Counting the levels of a Coulomb-plus-logarithmic potential for charmonium

In the continuum in three dimensions, H = −0.625∇² + V(r), in GeV and GeV⁻¹, for two quarks of mass 1.6, with V(r) = −0.3/r + 0.6 ln r. For E = 1.9, 1.7 and 1.5, limit the number N(ℓ) of levels below E with angular momentum ℓ, and the total Σ(2ℓ + 1)N(ℓ).

Limits and their constants are rounded outwards to the digits shown (lower ones down, upper ones up), before being turned into whole counts. The tables' limits and the percentages come from the printed numbers.

In t = ln r, N(ℓ) counts the levels of −d²/dt² − q below −λ², where λ = ℓ + ½ and q = r²(E − V)/0.625. At E = 1.9, q = 0.16r(3 + 19r − 6r ln r), which peaks at r ≈ 15 and vanishes at 24.2. As q ≤ 106.39 ≤ 10.5², only ℓ ≤ 9 can count (Hardy). Each nodal interval needs its own share of ∫q₊^p dt, where q₊ = max(q, 0) (Bargmann for p = 1, otherwise Glaser–Martin–Grosse–Thirring):
∫q₊ dt ≈ 146.64, times 1/2, gives N ≤ 73.32/λ
∫q₊² dt ≈ 10563, times 3/16, gives N ≤ 1981/λ³
∫q₊⁴ dt ≈ 8.2729×10⁷, times 945/8192, gives N ≤ 9544000/λ⁷
∫√q₊ dt ≈ 21.987, times 2/π, gives N ≤ 13.998, as V is monotonic (Calogero–Cohn)
Solvable wells in t, with y ∝ r^b, give both limits. Morse's c + A(2y − y²) has ⌈(√A − √(λ² − c))/|b| − ½⌉ levels. Pöschl and Teller's c + Ay/(1 + y)² has ⌈(√(A + b²/4) − 2√(λ² − c))/b − ½⌉ levels. A negative count means none. Interval arithmetic proves:
(a) Aimed at ℓ = 6, y = (r/14)^(5/4) allows q ≥ −26.96 + 130(2y − y²), so N ≥ ⌈8.621 − 4√(λ² + 26.96)/5⌉.
(b) Aimed at ℓ = 0, y = (r/15)^(3/2) allows q ≥ −0.06 + 100(2y − y²), so N ≥ ⌈37/6 − 2√(λ² + 0.06)/3⌉.
(c) Aimed at ℓ = 6, y = (r/13)³ allows q ≤ 21.29 + 372y/(1 + y)², so N ≤ ⌈5.949 − 2√(λ² − 21.29)/3⌉ for λ² > 21.29.
(d) Aimed at ℓ = 0, y = r/14 allows q ≤ 110(2y − y²), so N ≤ ⌈9.989 − λ⌉.
The table has the three integral limits that depend on λ, which are to be rounded down, and the lettered ones, which are to be rounded up. Then come the range that all the limits prove, Calogero and Cohn's included, and the true N from a validated node count.
ℓ | p=1 | p=2 | p=4 | (a) | (b) | (c) | (d) | proved | N
0 | 146.7 | 15900 | 1230000000 | 4.44 | 5.79 | none | 9.49 | 6–10 | 7
1 | 48.9 | 587 | 559000 | 4.29 | 5.15 | none | 8.49 | 6–9 | 6
2 | 29.4 | 127 | 15700 | 4.01 | 4.49 | none | 7.49 | 5–8 | 5
3 | 20.95 | 46.3 | 1490 | 3.61 | 3.82 | none | 6.49 | 4–7 | 5
4 | 16.3 | 21.8 | 256 | 3.12 | 3.16 | none | 5.49 | 4–6 | 4
5 | 13.4 | 11.91 | 62.7 | 2.57 | 2.49 | 3.96 | 4.49 | 3–4 | 3
6 | 11.3 | 7.22 | 19.5 | 1.96 | 1.83 | 2.90 | 3.49 | 2–3 | 3
7 | 9.78 | 4.70 | 7.15 | 1.32 | 1.16 | 2.01 | 2.49 | 2–3 | 2
8 | 8.63 | 3.23 | 2.98 | 0.65 | 0.49 | 1.19 | 1.49 | 1–2 | 1
9 | 7.72 | 2.32 | 1.37 | −0.05 | −0.17 | 0.42 | 0.49 | 0–1 | 1
The total, 259, is bracketed by 6 + 18 + 25 + 28 + 36 + 33 + 26 + 30 + 17 = 219 and 10 + 27 + 40 + 49 + 54 + 44 + 39 + 45 + 34 + 19 = 361. For ℓ ≤ 9, Bargmann alone allows 1409, and all the integrals 650. Numerically, as λ rises from ½, N drops at λ ≈ 0.72, 2.28, 3.81, 5.30, 6.76, 8.19 and 9.61. These have Σλ ≈ 36.67 and Σλ³ ≈ 1962, which are 50% and 99% of their Lieb–Thirring limits, 73.32 and 1981.

At E = 1.7, q = 0.16r(3 + 17r − 6r ln r), which peaks at r ≈ 11 and vanishes at 17.5. As q ≤ 56.06 ≤ 7.5², only ℓ ≤ 6 can count. The integrals are about 77.656, 2943.8, 6397200 and 16.110, so N ≤ 38.83/λ, 552.0/λ³, 738000/λ⁷ and 10.26.
(a) Aimed at ℓ = 4, y = (r/9.9)^(5/4) allows q ≥ −9.12 + 61(2y − y²), so N ≥ ⌈5.748 − 4√(λ² + 9.12)/5⌉.
(b) Aimed at ℓ = 0, y = (r/11)^(3/2) allows q ≥ 52(2y − y²), so N ≥ ⌈4.307 − 2λ/3⌉.
(c) Aimed at ℓ = 4, y = (r/9.2)³ allows q ≤ 9.99 + 208y/(1 + y)², so N ≤ ⌈13/3 − 2√(λ² − 9.99)/3⌉ for λ² > 9.99.
(d) Aimed at ℓ = 0, y = r/11 allows q ≤ 57(2y − y²), so N ≤ ⌈7.050 − λ⌉.
ℓ | p=1 | p=2 | p=4 | (a) | (b) | (c) | (d) | proved | N
0 | 77.7 | 4420 | 94500000 | 3.29 | 3.97 | none | 6.55 | 4–7 | 5
1 | 25.9 | 164 | 43200 | 3.05 | 3.30 | none | 5.55 | 4–6 | 4
2 | 15.6 | 35.4 | 1210 | 2.61 | 2.64 | none | 4.55 | 3–5 | 3
3 | 11.1 | 12.9 | 115 | 2.04 | 1.97 | 3.34 | 3.55 | 3–4 | 3
4 | 8.63 | 6.06 | 19.8 | 1.41 | 1.30 | 2.20 | 2.55 | 2–3 | 2
5 | 7.06 | 3.32 | 4.85 | 0.72 | 0.64 | 1.34 | 1.55 | 1–2 | 1
6 | 5.98 | 2.02 | 1.51 | 0.01 | −0.03 | 0.55 | 0.55 | 1 | 1
The total, 95, is bracketed by 4 + 12 + 15 + 21 + 18 + 11 + 13 = 94 and 7 + 18 + 25 + 28 + 27 + 22 + 13 = 140.

At E = 1.5, q = 0.48r(1 + 5r − 2r ln r), which peaks at r ≈ 7.6 and vanishes at 12.7. As q ≤ 29.82 ≤ 5.5², only ℓ ≤ 4 can count. The integrals are about 41.585, 837.07, 514290 and 11.888, so N ≤ 20.80/λ, 157.0/λ³, 59330/λ⁷ and 7.57.
(a) Aimed at ℓ = 0, y = (r/7.6)^(3/2) allows q ≥ 29(2y − y²), so N ≥ ⌈3.090 − 2λ/3⌉.
(b) Aimed at ℓ = 3, y = (r/6.9)³ allows q ≤ 6.55 + 100y/(1 + y)², so N ≤ ⌈2.871 − 2√(λ² − 6.55)/3⌉ for λ² > 6.55.
(c) Aimed at ℓ = 0, y = r/7.6 allows q ≤ 30(2y − y²), so N ≤ ⌈4.978 − λ⌉.
ℓ | p=1 | p=2 | p=4 | (a) | (b) | (c) | proved | N
0 | 41.6 | 1260 | 7600000 | 2.75 | none | 4.48 | 3–5 | 3
1 | 13.9 | 46.6 | 3480 | 2.09 | none | 3.48 | 3–4 | 3
2 | 8.32 | 10.1 | 97.3 | 1.42 | none | 2.48 | 2–3 | 2
3 | 5.95 | 3.67 | 9.23 | 0.75 | 1.28 | 1.48 | 1–2 | 1
4 | 4.63 | 1.73 | 1.59 | 0.09 | 0.41 | 0.48 | 1 | 1
The total, 38, is bracketed by 3 + 9 + 10 + 7 + 9 = 38 and 5 + 12 + 15 + 14 + 9 = 55.